An entropy bound for a polygonal well

(a) A particle in the plane has H = −∇² + N (ħ²/2m = 1), where N = max[|−3x|, |−x − 3y|, |3x − 2y|]. Enclose its lowest energy E₀.
(b) As in (a), with N = max[|−6x|, |−x − 3y|, |3x − 2y|].

Bounds are rounded outwards (lower ones down, upper ones up). Percentage gaps come from the rounded numbers as printed.

(a) Cut the polygon N ≤ 1 into triangles from the origin, which come in opposite pairs. Half of the polygon's sides are
  −3x = 1 from (−1/3, 0) to (−1/3, −2/9): area 1/27, |∇N|² = 9
  −x − 3y = 1 from (−1/3, −2/9) to (1/11, −4/11): area 7/99, |∇N|² = 10
  3x − 2y = 1 from (1/11, −4/11) to (1/3, 0): area 2/33, |∇N|² = 13
So its area is A = 2(1/27 + 7/99 + 2/33) = 100/297, and |∇N|² has the mean μ = 2(1/3 + 70/99 + 26/33)/(100/297) = 543/50.

The logarithmic Sobolev inequality and Gibbs's principle give βE₀ ≥ 2 + ln(πβ/Z) for every β > 0, where Z = ∫exp(−βN) = 2A/β². The best β makes the right side 3. The logarithmic Sobolev bound is E₀ ≥ 3(π/(2eA))^(1/3) = 3(297π/(200e))^(1/3) > 3.591.

The state exp(−aN²/2) has the energy μa + √(π/(4a)). The best width of the trial state gives E₀ ≤ 3(πμ/16)^(1/3) = 3(543π/800)^(1/3) < 3.862.

So 3.591 ≤ E₀ ≤ 3.862, a gap of 7.0% of the upper bound. A grid gives about 3.68 (uncertified).

(b) Half of the polygon's sides are
  −6x = 1 from (−1/6, 1/4) to (−1/6, −5/18): area 19/432, |∇N|² = 36
  −x − 3y = 1 from (−1/6, −5/18) to (1/11, −4/11): area 17/396, |∇N|² = 10
  3x − 2y = 1 from (1/11, −4/11) to (1/6, −1/4): area 5/264, |∇N|² = 13
So its area is A = 2(19/432 + 17/396 + 5/264) = 503/2376, and |∇N|² has the mean μ = 2(19/12 + 85/198 + 65/264)/(503/2376) = 10734/503.

The logarithmic Sobolev bound is E₀ ≥ 3(π/(2eA))^(1/3) = 3(1188π/(503e))^(1/3) > 4.19.

The best width of the trial state gives E₀ ≤ 3(πμ/16)^(1/3) = 3(5367π/4024)^(1/3) < 4.84.

So 4.19 ≤ E₀ ≤ 4.84, a gap of 13% of the upper bound. A grid gives about 4.46 (uncertified).